Barta's bound for the XXZ model on a 14-site fragment of the body-centred cubic lattice

For 14 spins 1/2, H = Σ (SᵢˣSⱼˣ + SᵢʸSⱼʸ + 0.5 SᵢᶻSⱼᶻ) over 22 bonds: 1–2, 1–3, 2–4, 2–5, 3–5, 3–6, 4–7, 4–9, 4–10, 5–7, 5–8, 5–10, 5–11, 6–8, 6–11, 6–12, 7–13, 8–13, 10–13, 10–14, 11–13, 11–14. Bound the lowest energy E with total Sᶻ = 0, and the step from E to the lowest energy with Sᶻ = 1.

Bounds are rounded outwards (lower ones down, upper ones up) unless marked “about”, and the stars' minima are rounded down. Errors and the step's range come from the printed bounds.

Rotating the sublattice {1,4,5,6,13,14} by π about z (Marshall) makes every exchange element −1/2, so E ≥ min Hψ/ψ for any ψ > 0 on the 3432 configurations with 7 spins down. If a counts antiparallel bonds, ψ = 1 has Hψ/ψ = 2.75 − 0.75a. As a is at most 21 and averages 22×2×7×7/(14×13) = 154/13, −13 ≤ E ≤ −6.134.

Take ψ = tᵃ with t = 1.19. Exchanging an antiparallel bond's spins adds −½t^(the change in a) to the diagonal energy. The worst configuration at each a:
a | configurations | down spins of the worst | Hψ/ψ
21 | 4 | {2,3,7…11} | −2.5 − ½(5t⁻³ + 3t⁻⁴ + 4t⁻⁵ + 3t⁻⁶ + 4t⁻⁷ + 2t⁻⁸) ≥ −6.939
19 | 8 | {2,3,7,9,10,11,12} | −2 − ½(t⁻¹ + 5t⁻³ + 5t⁻⁴ + 5t⁻⁵ + 3t⁻⁶) ≥ −6.727
18 | 30 | {2,3,6,7,9,10,11} | −1.75 − ½(t³ + t + t⁻¹ + 2t⁻² + 4t⁻³ + 3t⁻⁴ + 4t⁻⁵ + 2t⁻⁶) ≥ −7.439
17 | 24 | {1,6…11} | −1.5 − ½(3t + 3t⁻¹ + 2t⁻² + 3t⁻³ + 4t⁻⁴ + t⁻⁵ + t⁻⁶) ≥ −7.525
16 | 92 | {1,5,6,7,9,10,11} | −1.25 − ½(2t + 2 + 7t⁻¹ + 3t⁻² + 2t⁻³) ≥ −8.034
15 | 184 | {1,5,7,9,10,11,12} | −1 − ½(t³ + 3t + 1 + 5t⁻¹ + 5t⁻²) ≥ −7.994
14 | 318 | {2,3,5,9,10,11,12} | −0.75 − ½(2t⁵ + 2 + 6t⁻¹ + 4t⁻²) ≥ −8.070
13 | 524 | {2,3,5,8,9,10,12} | −0.5 − ½(t⁶ + t⁵ + t + 2 + 7t⁻¹ + t⁻²) ≥ −8.003
12 | 696 | {2,3,5,6,7,9,11} | −0.25 − ½(t⁶ + t³ + 2t² + 4t + 4t⁻¹) ≥ −7.990
11 | 704 | {2…6,8,10} | −½(t⁴ + 2t³ + 3t² + 5t) ≥ −7.787
10 | 442 | {2,3,5,6,8,9,11} | 0.25 − ½(t⁶ + t⁵ + 2t³ + 2t² + 3t + t⁻¹) ≥ −7.670
9 | 256 | {1,3,6,8,9,11,13} | 0.5 − ½(t⁴ + 6t³ + 2t²) ≥ −6.975
8 | 112 | {1,3,4,6,7,9,12} | 0.75 − ½(t⁵ + 2t⁴ + 3t³ + 2t) ≥ −6.167
7 | 32 | {2,4,5,7,8,10,13} | 1 − ½(2t⁵ + 3t⁴ + 2t³) ≥ −6.080
6 | 6 | {1,2,3,4,6,9,12} | 1.25 − ½(2t⁵ + 2t⁴ + 2t³) ≥ −4.827
So E ≥ −8.070. Raising t worsens the row a = 14, and lowering it a = 16. Numerically, those values of a hold 17% and 9.1% of the true state's weight.

For comparison, a star of d bonds with Sᶻ = m has its lowest level at −Δ/4 − ½√((d+1)²/4 + (Δ² − 1)m²) if |m| ≤ (d − 1)/2, where Δ = 0.5 is the zz coupling. Its polarized states, at Δd/4, lie higher. H is the sum of the stars of 2, 4 and 6 bonds around {1,4,5,6,13,14}, with the minima −0.125 − ½√(1.5² − 0.75×0.5²), −0.125 − ½√(2.5² − 0.75×0.5²) and −0.125 − ½√(3.5² − 0.75×0.5²), so E ≥ −2×0.844 − 3×1.357 − 1.862 = −7.621.

The eigenvector certifies −6.98382 ≤ E ≤ −6.98381. Barta's and Rayleigh's bounds, each optimized, with parameters counted after symmetry and errors relative to that upper end:
  tᵃ (1 parameter): −8.057 (15%) and −6.815 (2.4%)
  a factor per bond (11 parameters, 0.2 s): −7.547 (8.1%) and −6.920 (0.91%)
  + pairs at distance 2 (31 parameters, 0.7 s): −7.292 (4.4%) and −6.967 (0.24%)
  + all pairs (42 parameters, 0.5 s): −7.224 (3.4%) and −6.9740 (0.14%)
Rayleigh's best t is about 1.204, and at its unrounded value Barta's bound is about −8.2.

With 6 spins down, such functions give [−7.123, −6.842]. So by them alone the step lies between −7.123 + 6.974 = −0.149 and −6.842 + 7.224 = 0.382, which doesn't even show its sign. That sector's eigenvector certifies [−6.85699, −6.85698], and the two eigenvectors narrow the difference to [0.12682, 0.12684].